Temple and Lehmann bounds for a Coulomb-plus-logarithmic potential for bottom–charm mesons in the p wave

In the continuum in three dimensions, H = −0.4∇² + V(r), in GeV and GeV⁻¹, for a reduced mass of 1.25, with V(r) = −0.1/r + 0.6 ln r. Bound the lowest level E with ℓ = 1, using N-term polynomials in r times r² e^(−0.9r) or in r² times r² e^(−0.15r²) as reduced radial functions. Errors are relative to the kinetic energy.

Bounds are rounded outwards (lower ones down, upper ones up), and Temple's parameter ρ is rounded down. Errors and the gap come from the printed numbers.

Temple's bound, E ≥ ⟨H⟩ − σ²/(ρ − ⟨H⟩) with σ² = ⟨H²⟩ − ⟨H⟩², follows from (H − E)(H − ρ) ≥ 0. It needs a ρ above ⟨H⟩ and no higher than the rest of this sector's spectrum. Interval arithmetic shows V + 0.8/r² ≥ 1.2818 + 0.021613824/sinh²(0.24r) − 1.037788416 sech²(0.24r). That Pöschl–Teller potential, a constant plus 0.4[α²s(s − 1)/sinh²(αr) − α²b(b + 1) sech²(αr)] with α = 0.24, s = 1.59 and b = 6.23, adds 0.4[−α²(b − s − 2n)²] to that constant for n nodes. It therefore has its second level at 1.2818 + 0.4[−(0.24·2.64)²] ≈ 1.1212, so take ρ = 1.12. For reference, node counting gives 0.819530506 < E < 0.819530507, with a kinetic energy near 0.322. The tables give the N-term Ritz upper bound, that state's variance and Temple bound, and Lehmann's lower bound. Brackets give errors from the middle of the node count's interval.

For u = r² e^(−0.9r), Hu/u = 1.34/r − 0.324 + 0.6 ln r. ⟨1/r⟩ = 9/20 = 0.45 and ⟨ln r⟩ ≈ 0.918331, so ⟨H⟩ ≈ 0.829999. The square is 1.7956/r² − 0.86832/r + 0.104976 + 0.36 ln²(r) + 1.608 ln(r)/r − 0.3888 ln r, so ⟨H²⟩ ≈ 0.484812 − 0.390744 + 0.104976 + 0.383276 + 0.483604 − 0.357047 ≈ 0.708877 and σ² ≈ 0.019979. Temple subtracts 0.019979/0.29000 ≈ 0.06889.
With u normalized and ru added, the matrices of 1, H and H² are S ≈ [[1, 2.77778], [2.77778, 9.25926]], H ≈ [[0.829999, 2.30389], [2.30389, 8.2611]] and G ≈ [[0.708877, 1.89545], [1.89545, 7.5751]]. From the unrounded entries, Ritz's equation is λ² − 2.03920λ + 1.00363 ≈ 0. Lehmann's bound, the best Temple bound in the span, is the root below ρ of det(G − ρH − λ(H − ρS)), here λ² − 3.85143λ + 2.47663 ≈ 0.
N | Ritz | its σ² | its Temple bound | Lehmann
1 | 0.830 (3.3%) | 0.0200 | 0.761 (18%) | 0.761 (18%)
2 | 0.830 (3.3%) | 0.0196 | 0.762 (18%) | 0.8158 (1.2%)
3 | 0.8213 (0.55%) | 0.00230 | 0.8135 (1.9%) | 0.81863 (0.28%)
4 | 0.819581 (0.016%) | 0.000114 | 0.81920 (0.10%) | 0.81935 (0.056%)
6 | 0.819543 (0.0039%) | 0.0000437 | 0.81939 (0.044%) | 0.819486 (0.014%)
8 | 0.819530591 (0.000026%) | 1.64×10⁻⁶ | 0.8195251 (0.0017%) | 0.8195279 (0.00081%)
At N = 8 (0.2 s), the Ritz state's innermost 1% of probability carries 92% of σ², and its outermost 1% carries 1%. The node count's ρ = 1.14 would take Lehmann's bound to 0.8195284 (0.00065%).

For u = r² e^(−0.15r²), Hu/u = −0.1/r + 0.6 − 0.036r² + 0.6 ln r. ⟨1/r⟩ = 2√30/(15√π) ≈ 0.4120258, ⟨r²⟩ = 25/3 ≈ 8.333333 and ⟨ln r⟩ ≈ 0.9535647, so ⟨H⟩ ≈ 0.8309363. The square is 0.01/r² − 0.12/r + 0.36 + 0.0072r − 0.0432r² + 0.001296r⁴ + 0.36 ln²(r) − 0.12 ln(r)/r + 0.72 ln r − 0.0432r² ln r, so ⟨H²⟩ ≈ 0.00200000 − 0.04944310 + 0.36000000 + 0.01977724 − 0.36000000 + 0.12600000 + 0.37147504 − 0.04021596 + 0.68656660 − 0.41528330 ≈ 0.7008765 and σ² ≈ 0.010421. Temple subtracts 0.010421/0.28906 ≈ 0.03605.
Adding r²u gives S ≈ [[1, 8.33333], [8.33333, 97.2222]], H ≈ [[0.830936, 6.99314], [6.99314, 92.0444]] and G ≈ [[0.700877, 5.96692], [5.96692, 91.1133]]. From the unrounded entries, Ritz's equation is λ² − 2.02599λ + 0.992846 ≈ 0. Lehmann's is λ² − 2.30236λ + 1.19831 ≈ 0.
N | Ritz | its σ² | its Temple bound | Lehmann
1 | 0.831 (3.6%) | 0.01042 | 0.794 (7.9%) | 0.794 (7.9%)
2 | 0.831 (3.6%) | 0.01044 | 0.794 (7.9%) | 0.794 (7.9%)
3 | 0.8220 (0.77%) | 0.00460 | 0.806 (4.2%) | 0.8107 (2.7%)
4 | 0.8213 (0.55%) | 0.00376 | 0.808 (3.6%) | 0.8108 (2.7%)
6 | 0.82007 (0.17%) | 0.00184 | 0.8139 (1.7%) | 0.8150 (1.4%)
8 | 0.81976 (0.071%) | 0.00106 | 0.8162 (1.0%) | 0.8167 (0.88%)
At N = 8 (1 s), the Ritz state's innermost 1% of probability carries 60% of σ², and its outermost 1% carries 5%.

With ρ = 1.12, the tables give at best 0.8195279 ≤ E ≤ 0.819530591, a gap of 0.00084%.